Moment hierarchy for the spin-1/2 Heisenberg model on the stacked ruby lattice, J = (1, 0.2, 0.4)

Spins 1/2 sit on the infinite stacked ruby lattice (identical layers directly above each other). Its 3D cell has six sites (A1 to A6), and A4(0,1,0) is A4 shifted by (0,1,0) cells. Each cell's 18 bonds form three symmetry classes:
class 1, J₁ = 1: A1–A3, A1–A6, A2–A4, A2–A5, A3–A6, A4–A5 (in a layer, making triangles)
class 2, J₂ = 0.2: A1–A2, A1–A4(0,1,0), A2–A3(−1,0,0), A3–A5(0,1,0), A4–A6(−1,0,0), A5–A6 (in a layer, making hexagons)
class 3, J₃ = 0.4: A1–A1(0,0,1), A2–A2(0,0,1), A3–A3(0,0,1), A4–A4(0,0,1), A5–A5(0,0,1), A6–A6(0,0,1) (between layers, making chains)
H = Σ J Sᵢ·Sⱼ counts each bond once, with ħ = 1. Bound the ground-state energy per site, e.

Bounds and proved ranges are rounded outwards (lower ends down, upper ends up), and a tiny safety margin can shift even round values. Gaps and percentages come from the printed numbers.

Let c₁, c₂, c₃ be the means of ⟨S·S⟩ over each class. Then e = c₁ + 0.2 c₂ + 0.4 c₃. Adding angular momenta shows c₂ + 2c₃ ≥ −5/4 on a three-arm star (A1, A2, A1(0,0,1), A1(0,0,−1)) and 3c₁ ≥ −3/4 on a triangle (A1, A3, A6). Multiplying by 0.2 and 1/3 and summing gives e ≥ −0.5000.

Any state bounds e from above. These repeat a unit along the given cell vectors, perhaps with commuting or disjoint gates on top, so that interval arithmetic can evaluate them on the infinite lattice.
optimized unit | repeated by | e ≤
24 unentangled spins | (1,0,1) (1,−2,0) (0,0,2) | −0.2710
24 spins with 72 commuting gates exp(−iθSᶻSᶻ), one a bond, in local axes | (1,0,1) (1,−2,0) (0,0,2) | −0.3564
two 12-site clusters | (1,0,1) (1,−2,0) (0,0,2) | −0.3581
two 12-site clusters joined by six 4-site gates | (1,0,1) (1,−2,0) (0,0,2) | −0.3698

The matrix ⟨P†Q⟩ over any list of operators is positive semidefinite in every state. A ground state averaged over symmetries keeps its energy, so entries can be equated under translations and 24 point operations, and many vanish or coincide by spin symmetries and time reversal. Optimizing over the remaining entries, or moments, is a semidefinite program, whose dual certificate is verified in interval arithmetic. The list is centred on A1, with 1 included, and reach is the sum of an operator's sites' distances from the centre, in bonds. For example, with A1, A3, A2 as sites 0 to 2, the matrix's real part, summed over components, includes
P \ Q | S₀ | S₁ | S₂ | iS₀×S₁ | iS₀×S₂
S₀ | 3/4 | c₁ | c₂ | −c₁ | −c₂
S₁ | c₁ | 3/4 | ⟨S₁·S₂⟩ | c₁ | 0
S₂ | c₂ | ⟨S₁·S₂⟩ | 3/4 | 0 | c₂
iS₀×S₁ | −c₁ | c₁ | 0 | 3/8 − (1/2)c₁ | (1/2)⟨S₁·S₂⟩
iS₀×S₂ | −c₂ | 0 | c₂ | (1/2)⟨S₁·S₂⟩ | 3/8 − (1/2)c₂

rung | operators added (how many) | moments | e ≥ | relative gap to −0.3698 | uncertified c₁, c₂, c₃ | seconds
1 | Sᵢ to reach 1 (7) | 9 | −0.8251 | 123% | −0.38, −0.75, −0.75 | <0.1
2 | Sᵢ to reach 3 (63) | 90 | −0.8251 | 123% | −0.38, −0.75, −0.75 | <0.1
3 | Sᵢ·Sⱼ on bonds to reach 4 (40) | 190 | −0.5409 | 46% | −0.25, −0.47, −0.49 | <0.1
4 | Sᵢ×Sⱼ on bonds to reach 4 (40) | 376 | −0.4287 | 16% | −0.25, −0.22, −0.33 | 0.1
5 | rank-2 SᵢSⱼ on bonds to reach 4 (40) | 376 | −0.4287 | 16% | −0.25, −0.22, −0.33 | 0.1
6 | products of spins two steps apart to reach 3 (126) | 1157 | −0.4121 | 11% | −0.23, −0.22, −0.34 | 0.6
7 | three-spin products to reach 2 (60) | 1373 | −0.4044 | 9.4% | −0.23, −0.21, −0.33 | 1
8 | Sᵢ·Sⱼ on bonds to reach 6 (122); three-spin products to reach 4 (244) | 4268 | −0.3991 | 7.9% | −0.23, −0.21, −0.32 | 19
Rank 2 is the symmetric traceless part of the tensor product, and pairs two steps apart get all three products. Three-spin products live on connected triples, as Sᵢ(Sⱼ·Sₖ) and Sᵢ·(Sⱼ×Sₖ). The levels of a three-arm star require c₂ + 2c₃ ≥ −1.25, but rungs 1, 2 and 3 have −2.25, −2.25 and −1.45. Rung 4 has −0.88.

Starting from rung 7's −0.4044, each group of operators is either dropped or extended by one shell, and the extensions' gains were used to choose rung 8:
operators | e ≥ if dropped | next reach (how many) | moments | e ≥ if extended
Sᵢ | −0.4115 | 4 (129) | 2253 | −0.4038
Sᵢ·Sⱼ on bonds | −0.4050 | 5 (110) | 1928 | −0.4041
Sᵢ×Sⱼ on bonds | −0.4098 | 5 (110) | 2470 | −0.4029
rank-2 SᵢSⱼ on bonds | −0.4044 | 5 (110) | 3025 | −0.4044
products of spins two steps apart | −0.4121 | not run | – | –
three-spin products | −0.4121 | 3 (172) | 1840 | −0.4004
Of the extensions that were run, that of three-spin products gains most, 0.004 or 12% of that rung's gap. Adding Sᵢ·Sⱼ on bonds gained 0.2842 at first, but only 0.0006 of that is lost by dropping them now.

Rung 8 raises the −0.5000 worked out above to −0.3991, with a separate certificate that isn't printed. So −0.3991 ≤ e ≤ −0.3698, which is 0.0988 to 0.1281 below the unentangled state's −0.2710. Diagonalizing 18 sites with periods (1,0,1) (1,−1,−1) (0,0,3) gives an uncertified −0.3525, which the upper bound rules out for the infinite lattice. Minimizing and maximizing a mean under rung 7 and e ≤ −0.3698 bounds it too.
symmetry-averaged mean | rung 8, uncertified | best trial state | proved range
c₁ | −0.227 | −0.221 | −0.251 to −0.161
c₂ | −0.211 | −0.156 | −0.365 to 0.039
c₃ | −0.324 | −0.294 | −0.426 to −0.162
S·S on A1–A3(0,0,1) (2 steps) | 0.106 | not run | 0.027 to 0.138
S·S on A1–A5 (2 steps) | 0.091 | not run | −0.158 to 0.236
S·S on A1–A5(0,0,1) (3 steps) | −0.090 | not run | −0.317 to 0.197
S·S on A1–A3(0,0,2) (3 steps) | −0.085 | not run | not run
S·S on A1–A5(0,0,2) (4 steps) | 0.086 | not run | not run

At other values of J₃, rung 7 and a state with commuting gates, its repeating unit and angles chosen afresh for each row, give these bounds, beside the rung's uncertified means:
J₃ | e ≥ | e ≤ | relative gap | c₁ | c₂ | c₃ | S·S on A1–A3(0,0,1)
−0.2 | −0.3367 | −0.3089 | 9.0% | −0.24 | −0.29 | 0.18 | −0.10
0 | −0.3093 | −0.2776 | 11% | −0.25 | −0.32 | 0.00 | 0.00
0.2 | −0.3446 | −0.3085 | 12% | −0.24 | −0.26 | −0.26 | 0.09
0.6 | −0.4741 | −0.4155 | 14% | −0.22 | −0.18 | −0.36 | 0.11
0.8 | −0.5495 | −0.4793 | 15% | −0.21 | −0.16 | −0.39 | 0.12
1.2 | −0.7111 | −0.6210 | 15% | −0.18 | −0.13 | −0.42 | 0.12